Ising model on the triangular lattice, with J₁, J₂, J₃ and h

The infinite triangular lattice consists of the integer points (x, y), with metric R² = x² + xy + y². Each site has a spin σ = ±1, and H = Σ J σᵢσⱼ − Σ h σᵢ, counting each pair once, with couplings labelled by symmetry class.

class | R² | example | pairs per site
1 | 1 | (0,0) to (1,0) | 3
2 | 3 | (0,0) to (1,1) | 3
3 | 4 | (0,0) to (2,0) | 3

Bound the ground-state energy per site, E₀, for (J₁, J₂, J₃, h) = (3, 1, −1, 13), (−3, 1, 1, 1), (5, 1, 1, 31), (6, 2, 1, 9), (3, 1, 1, 28), (6, 5, 5, 64), (12, 2, 1, 15), (−4, 1, 2, 4) and (10, 11, 2, 23).

With spatial averages M = ⟨σ⟩ and C = ⟨σᵢσⱼ⟩, the energy per site is E = 3J₁C₁ + 3J₂C₂ + 3J₃C₃ − hM. An inequality that holds in every state of a small cluster can be averaged over all the cluster's symmetry images. That makes it a linear constraint on these moments in any configuration, periodic or not. Below, a, b, c, … are the values on a cluster's sites, in order, and brackets give the classes of their pairs. Each step adds a constraint that the last optimum violates, and minimizes E again. The steps were picked from a wider search, with the final certificate known.

For (3, 1, −1, 13), E = −13M + 9C₁ + 3C₂ − 3C₃. Term by term, E ≥ −28 at the moments (M, C₁, C₂, C₃) = (1, −1, −1, 1).
On the pair a (0,0), b (1,0) [in class 1], L₁ = ⟨(1−a)(1−b)⟩ = 1 − 2M + C₁ ≥ 0. It was −2 at the last optimum; now linear programming gives E ≥ −15 at (0, −1, −1, 1).
On the equilateral triangle a (2,0), b (0,1), c (1,2) [all pairs in class 2], ⟨(a+b+c)²⟩ = 3 + 6C₂ ≥ 1, as the sum is odd, so L₂ = 1 + 3C₂ ≥ 0. It was −2; now E ≥ −13 at (0, −1, −1/3, 1).
On (0,0), (2,0), (0,1) [ac in class 1; bc in 2; ab in 3], (a−b+c)² ≥ 1 gives L₃ = 1 + C₁ − C₂ − C₃ ≥ 0. It was −2/3; now E ≥ −34/3 at (1/3, −1/3, −1/3, 1).
On the centred triangle a (1,−1), b (−1,0), c (0,0), d (0,1) [ac, bc, cd in 1; ab, ad, bd in 2], ⟨(a+b+c+d−1)²⟩ = 5 − 8M + 6C₁ + 6C₂ ≥ 1, so L₄ = 2 − 4M + 3C₁ + 3C₂ ≥ 0. It was −4/3; now E ≥ −19/2 at (1/2, 0, 0, 1).
The certificate is E + 19/2 = (15/4)L₁ + (9/8)L₃ + (11/8)L₄ + (15/8)(1 − C₃), in which no term is negative. From above, a search of periodic cells suggests σ = −1 only at (0,0), with periods (2,0), (0,2) (4-site 2×2 cell). Per cell 6 of 12, 6 of 12 and 0 of 12 pairs are antiparallel, which matches the optimum, so E₀ = −19/2.
Relative to the ordering energy (a uniformly random configuration’s energy minus this one’s), 19/2, the gap went 195%, 58%, 37%, 19%, 0, and dropping one constraint reopens it to 26% (L₁), 16% (L₃) or 19% (L₄). For general couplings the multipliers are (3h − 6J₁ − 6J₂)/4 on L₁, (18J₁ − 6J₂ − 3h)/8 on L₃, (6J₁ + 6J₂ − h)/8 on L₄ and (6J₂ + 3h − 18J₁ − 24J₃)/8 on (1 − C₃). Varying h alone, the proof holds for 8 ≤ h ≤ 16. Below 8 the structure is beaten by σ = −1 only where y ≡ 0 mod 2 (2-site cell), with moments (0, −1/3, −1/3, 1).

For (−3, 1, 1, 1), E = −M − 9C₁ + 3C₂ + 3C₃. With L₁ to L₄, E ≥ −14 at (1, 1, −1/3, −1).
On (0,0), (2,0) [in class 3], L₅ = ⟨(1−a)(1−b)⟩ = 1 − 2M + C₃ ≥ 0. It was −2; now E ≥ −13 at (0, 1, −1/3, −1).
On (0,0), (1,0), (1,1) [ab, bc in 1; ac in 2], (a−b+c)² ≥ 1 gives L₆ = 1 − 2C₁ + C₂ ≥ 0. It was −4/3; now E ≥ −9 at (0, 1, 1, −1).
On (0,0), (1,0), (2,0) [ab, bc in 1; ac in 3], (a−b+c)² ≥ 1 gives L₇ = 1 − 2C₁ + C₃ ≥ 0. It was −2; now E ≥ −16/3 at (1/3, 1/3, −1/3, −1/3).
On the sites of L₄, ⟨(a+b−c+d−1)²⟩ = 5 − 4M − 6C₁ + 6C₂ ≥ 1, so L₈ = 2 − 2M − 3C₁ + 3C₂ ≥ 0. It was −2/3; now E ≥ −5 at (0, 1/3, −1/3, −1/3).
The certificate is E + 5 = (1/4)L₂ + (3/4)L₆ + 3L₇ + (1/2)L₈. Take σ = −1 only where y ≡ 0, 1 mod 4 (4-site cell). Per cell 4 of 12, 8 of 12 and 8 of 12 pairs are antiparallel, which matches the optimum, so E₀ = −5.
Relative to the ordering energy, 5, the gap went 180%, 160%, 80%, 6.7%, 0, and dropping one constraint reopens it to 10% (L₂), 20% (L₆), 80% (L₇) or 6.7% (L₈). As C₁ = 1/3 + (1/6)L₂ − (1/2)L₆, any configuration within ε of E₀ has 1/3 − (2/3)ε ≤ C₁ ≤ 1/3 + (2/3)ε.

For (5, 1, 1, 31), E = −31M + 15C₁ + 3C₂ + 3C₃. With L₁ to L₈, E ≥ −17 at (0, −1, 1/3, −1).
On (0,0), (1,0), (0,1) [all pairs in class 1], (a+b+c)² ≥ 1 gives L₉ = 1 + 3C₁ ≥ 0. It was −2; now E ≥ −16 at (1/3, −1/3, 1/9, −1/3).
On a (0,0), b (1,0), c (2,0), d (0,1), e (1,1), f (0,2) [ab, ad, bc, bd, be, ce, de, df, ef in 1; ae, bf, cd in 2; ac, af, cf in 3], ⟨(a+b+c+d+e+f−3)²⟩ = 15 − 36M + 18C₁ + 6C₂ + 6C₃ ≥ 1, so L₁₀ = 7 − 18M + 9C₁ + 3C₂ + 3C₃ ≥ 0. It was −8/3; now E ≥ −96/7 at (5/7, 3/7, 5/21, 3/7).
On the centred hexagon a (1,0), b (2,0), c (0,1), d (1,1), e (2,1), f (0,2), g (1,2) [ab, ac, ad, bd, be, cd, cf, de, df, dg, eg, fg in 1; ae, af, bc, bg, cg, ef in 2; ag, bf, ce in 3], ⟨(a+b+c+d+e+f+g−4)²⟩ = 23 − 56M + 24C₁ + 12C₂ + 6C₃ ≥ 1, so L₁₁ = 11 − 28M + 12C₁ + 6C₂ + 3C₃ ≥ 0. It was −8/7; now E ≥ −68/5 at (3/5, 1/5, 7/15, 1/5).
The certificate is E + 68/5 = (33/5)L₁ + (3/10)L₅ + (4/5)L₁₀ + (1/10)L₁₁. Take σ = −1 only where x − y ≡ 0 mod 5 (5-site cell). Per cell 6 of 15, 4 of 15 and 6 of 15 pairs are antiparallel, which matches the optimum, so E₀ = −68/5.
Relative to the ordering energy, 68/5, the gap went 25%, 18%, 0.84%, 0, and dropping one constraint reopens it to 9.2% (L₁), 1.1% (L₅), 7.8% (L₁₀) or 0.84% (L₁₁). The simpler choice of σ = −1 only where x − y ≡ 0 mod 4 (4-site cell) has moments (1/2, 0, 1/3, 1/3), so the certificate's nonzero term is L₅ = 1/3, and it lies (3/10)·(1/3) = 1/10 above the lower bound.

For (6, 2, 1, 9), E = −9M + 18C₁ + 6C₂ + 3C₃. With L₁ to L₁₁, E ≥ −11 at (0, −1/3, −1/3, −1).
On the sites of L₁₁, ⟨(a+b+c+2d+e+f+g−1)²⟩ = 11 − 16M + 36C₁ + 12C₂ + 6C₃ ≥ 1, so L₁₂ = 5 − 8M + 18C₁ + 6C₂ + 3C₃ ≥ 0. It was −6; now E ≥ −43/8 at (3/8, −1/4, 1/12, 2/3).
On the sites of L₁₁, ⟨(a+b+c+2d+e+f+g−3)²⟩ = 19 − 48M + 36C₁ + 12C₂ + 6C₃ ≥ 1, so L₁₃ = 3 − 8M + 6C₁ + 2C₂ + C₃ ≥ 0. It was −2/3; now E ≥ −21/4 at (1/4, −1/3, 1/3, 1/3).
The certificate is E + 21/4 = (15/16)L₁₂ + (3/16)L₁₃. Take σ = −1 only at (0,0), (3,0), (1,1), (0,2), (2,2), (2,3), with periods (4,0), (0,4) (16-site 4×4 cell). Per cell 30 of 48, 18 of 48 and 24 of 48 pairs are antiparallel, and the moments are (1/4, −1/4, 1/4, 0), so E₀ = −21/4.
Relative to the ordering energy, 21/4, the gap went 110%, 2.4%, 0, and dropping one constraint reopens it to 95% (L₁₂) or 2.4% (L₁₃). The simpler choice of σ = −1 only where 2x − y ≡ 0, 1, 5, 7, 9 mod 13 (13-site cell) has moments (3/13, −3/13, 1/13, 7/39), so the certificate's nonzero term is L₁₃ = 4/39, and it lies (3/16)·(4/39) = 1/52 above the lower bound.

For (3, 1, 1, 28), E = −28M + 9C₁ + 3C₂ + 3C₃. With L₁ to L₁₃, E ≥ −125/9 at (7/9, 5/9, 11/27, 5/9).
On (0,0), (1,1) [in class 2], L₁₄ = ⟨(1−a)(1−b)⟩ = 1 − 2M + C₂ ≥ 0. It was −4/27; now E ≥ −95/7 at (5/7, 3/7, 3/7, 3/7).
The certificate is E + 95/7 = (51/7)L₁ + (18/7)L₅ + (1/7)L₁₁ + (15/7)L₁₄. Take σ = −1 only where 2x − y ≡ 0 mod 7 (7-site √7×√7 cell). Per cell 6 of 21, 6 of 21 and 6 of 21 pairs are antiparallel, which matches the optimum, so E₀ = −95/7.
Relative to the ordering energy, 95/7, the gap went 2.3%, 0, and dropping one constraint reopens it to 11% (L₁), 7.6% (L₅), 0.70% (L₁₁) or 2.3% (L₁₄). For general couplings the multipliers are (6h − 15J₁ − 36J₂ − 36J₃)/7 on L₁, (24J₃ + 3h − 18J₁ − 18J₂)/14 on L₅, (6J₁ + 6J₂ + 6J₃ − h)/14 on L₁₁ and (3J₂ + 3h − 18J₁ − 18J₃)/7 on L₁₄. Varying J₃ alone, the proof holds for 2/3 ≤ J₃ ≤ 11/6. Below 2/3 the structure is beaten by σ = +1 everywhere, with moments (1, 1, 1, 1). Above 11/6 it is beaten by σ = −1 only where x − y ≡ 0 mod 5 (5-site cell), with moments (3/5, 1/5, 7/15, 1/5).

For (6, 5, 5, 64), E = −64M + 18C₁ + 15C₂ + 15C₃. With L₁ to L₁₄, E ≥ −88/3 at (1/3, 1/9, −1/3, −1/3).
On the regular hexagon a (1,0), b (2,0), c (0,1), d (2,1), e (0,2), f (1,2) [ab, ac, bd, ce, df, ef in 1; ad, ae, bc, bf, cf, de in 2; af, be, cd in 3], ⟨(a+b+c+d+e+f−3)²⟩ = 15 − 36M + 12C₁ + 12C₂ + 6C₃ ≥ 1, so L₁₅ = 7 − 18M + 6C₁ + 6C₂ + 3C₃ ≥ 0. It was −4/3; now E ≥ −53/2 at (1/2, 1/6, 1/6, 0).
The certificate is E + 53/2 = (57/8)L₅ + (1/4)L₁₀ + (1/4)L₁₁ + (17/8)L₁₅. Take σ = −1 only where 2x − y ≡ 0, 3 mod 8 (8-site cell). Per cell 10 of 24, 10 of 24 and 12 of 24 pairs are antiparallel, which matches the optimum, so E₀ = −53/2.
Relative to the ordering energy, 53/2, the gap went 11%, 0, and dropping one constraint reopens it to 12% (L₅), 0.27% (L₁₀), 0.63% (L₁₁) or 11% (L₁₅). As M = 1/2 − (3/8)L₅ + (1/4)L₁₀ − (1/4)L₁₁ + (1/8)L₁₅, any configuration within ε of E₀ has 1/2 − ε ≤ M ≤ 1/2 + ε.

For (12, 2, 1, 15), E = −15M + 36C₁ + 6C₂ + 3C₃. With L₁ to L₁₅, E ≥ −51/4 at (1/4, −1/3, 1/3, 1/3).
On a (0,0), b (1,0), c (2,0), d (0,1), e (1,1) [ab, ad, bc, bd, be, ce, de in 1; ae, cd in 2; ac in 3], ⟨(a+2b+c+d+e−1)²⟩ = 9 − 12M + 22C₁ + 4C₂ + 2C₃ ≥ 1, so L₁₆ = 4 − 6M + 11C₁ + 2C₂ + C₃ ≥ 0. It was −1/6; now E ≥ −62/5 at (1/5, −1/3, 1/5, 7/15).
The certificate is E + 62/5 = (5/2)L₉ + (3/10)L₁₂ + (21/10)L₁₆. Take σ = −1 only where x − y ≡ 0, 2 mod 5 (5-site cell). Per cell 10 of 15, 4 of 15 and 8 of 15 pairs are antiparallel, and the moments are (1/5, −1/3, 7/15, −1/15), so E₀ = −62/5.
Relative to the ordering energy, 62/5, the gap went 2.8%, 0, and dropping one constraint reopens it to 16% (L₉), 10% (L₁₂) or 2.8% (L₁₆). The simpler choice of σ = −1 only where x − y ≡ 0 mod 3 (3-site √3×√3 cell) has moments (1/3, −1/3, 1, −1/3), so the certificate's nonzero term is L₁₂ = 4/3, and it lies (3/10)·(4/3) = 2/5 above the lower bound.

For (−4, 1, 2, 4), E = −4M − 12C₁ + 3C₂ + 6C₃. With L₁ to L₁₆, E ≥ −39/5 at (1/5, 1/5, −1/3, −3/5).
On (0,0), (2,0), (0,2) [all pairs in class 3], (a+b+c)² ≥ 1 gives L₁₇ = 1 + 3C₃ ≥ 0. It was −4/5; now E ≥ −23/3 at (1/3, 1/3, −1/9, −1/3).
On a (0,0), b (1,0), c (2,0), d (1,1), e (2,1), f (0,2), g (2,2), add these lines, whose means follow the arrows:
  d − (a + c + g) − 2f → −4M
  −(ab + bc + bd + ce + de + df + eg) → −7C₁
  be → C₂
  ac + af + cf + cg + fg → 5C₃
Over 2⁷ states the least sum is −5, so L₁₈ = 5 − 4M − 7C₁ + C₂ + 5C₃ ≥ 0. It was −4/9; now E ≥ −37/5 at (1/5, 1/3, −1/5, −1/3).
On a (1,−1), b (0,0), c (1,0), d (2,0), e (−1,1), f (0,1), g (1,1), k (0,2), add:
  −(a + d + e + k) → −4M
  −(ab + ac + bc + be + bf + cd + cg + dg + ef + fg + fk + gk) − 2cf → −14C₁
  af + ce + ck + df → 4C₂
  ae + ag + bd + bk + dk + eg → 6C₃
Over 2⁸ states the least sum is −8, so L₁₉ = 4 − 2M − 7C₁ + 2C₂ + 3C₃ ≥ 0. It was −2/15; now E ≥ −65/9 at (2/9, 1/3, −1/9, −1/3).
On a (0,0), b (1,0), c (2,0), d (0,1), e (1,1), f (2,1), g (0,2), k (1,2), l (2,2), add:
  b + d + f + k − 3(a + l) − 4(c + g) → −10M
  bd + fk − (bc + cf + dg + gk) − 2(ab + ad + be + de + ef + ek + fl + kl) → −18C₁
  ae + bf + dk + el − (bg + cd + ck + fg) → 0, in class 2
  4cg + 3(ac + ag + cl + gl) + bk + df → 18C₃
Over 2⁹ states the least sum is −14, so L₂₀ = 7 − 5M − 9C₁ + 9C₃ ≥ 0. It was −1/9; now E ≥ −137/19 at (5/19, 7/19, −1/19, −5/19).
The certificate is E + 137/19 = (3/19)L₁₈ + (27/19)L₁₉ + (2/19)L₂₀. Take σ = −1 only where 2x − 3y ≡ 0, 1, 3, 5, 6, 8, 17 mod 19 (19-site √19×√19 cell). Per cell 18 of 57, 30 of 57 and 36 of 57 pairs are antiparallel, which matches the optimum, so E₀ = −137/19.
Relative to the ordering energy, 137/19, the gap went 8.2%, 6.3%, 2.6%, 0.16%, 0, and dropping one constraint reopens it to 0.55% (L₁₈), 2.6% (L₁₉) or 0.16% (L₂₀). The simpler choice of σ = +1 everywhere has moments (1, 1, 1, 1), so the certificate's nonzero term is L₂₀ = 2, and it lies (2/19)·2 = 4/19 above the lower bound.

For (10, 11, 2, 23), E = −23M + 30C₁ + 33C₂ + 6C₃. With L₁ to L₂₀, E ≥ −240/13 at (3/13, −1/39, −1/3, −3/13).
On the sites of L₁₅, ⟨(a+b+c+d+e+f−1)²⟩ = 7 − 12M + 12C₁ + 12C₂ + 6C₃ ≥ 1, so L₂₁ = 1 − 2M + 2C₁ + 2C₂ + C₃ ≥ 0. It was −16/39; now E ≥ −120/7 at (1/7, −1/7, −1/3, 5/21).
On a cluster of 19 sites, optimized weights (not listed), checked on all 2¹⁹ states, give L₂₂ = 23 − 36M + 57C₁ + 39C₂ + 13C₃ ≥ 0. It was −4/21; now E ≥ −802/47 at (7/47, −19/141, −1/3, 11/47).
The certificate is E + 802/47 = (164/47)L₂ + (161/94)L₄ + (57/94)L₂₁ + (39/94)L₂₂. Take σ = −1 only at (−1,0), (0,0), (2,0), (−1,1), (1,1), (2,1), (−1,3), (0,3), (1,3), (2,3), (3,3), with periods (5,0), (0,5) (25-site 5×5 cell). Per cell 44 of 75, 50 of 75 and 24 of 75 pairs are antiparallel, and the moments are (3/25, −13/75, −1/3, 9/25), so −802/47 ≤ E₀ ≤ −84/5. The gap, (57/94)·(8/75) + (39/94)·(12/25) = 62/235, comes from L₂₁ = 8/75 and L₂₂ = 12/25. The search did not close it.
Relative to the ordering energy, 84/5, the gap went 9.9%, 2.0%, 1.6%, and dropping one constraint widens it to 42% (L₂), 5.9% (L₄), 2.6% (L₂₁) or 2.0% (L₂₂). The simpler choice of σ = −1 only where y ≡ 0 mod 2 (2-site cell) has moments (0, −1/3, −1/3, 1), so the certificate's nonzero terms are L₂₁ = 2/3 and L₂₂ = 4, and it lies (57/94)·(2/3) + (39/94)·4 = 97/47 above the lower bound.

The searches whose results were kept took 2 s.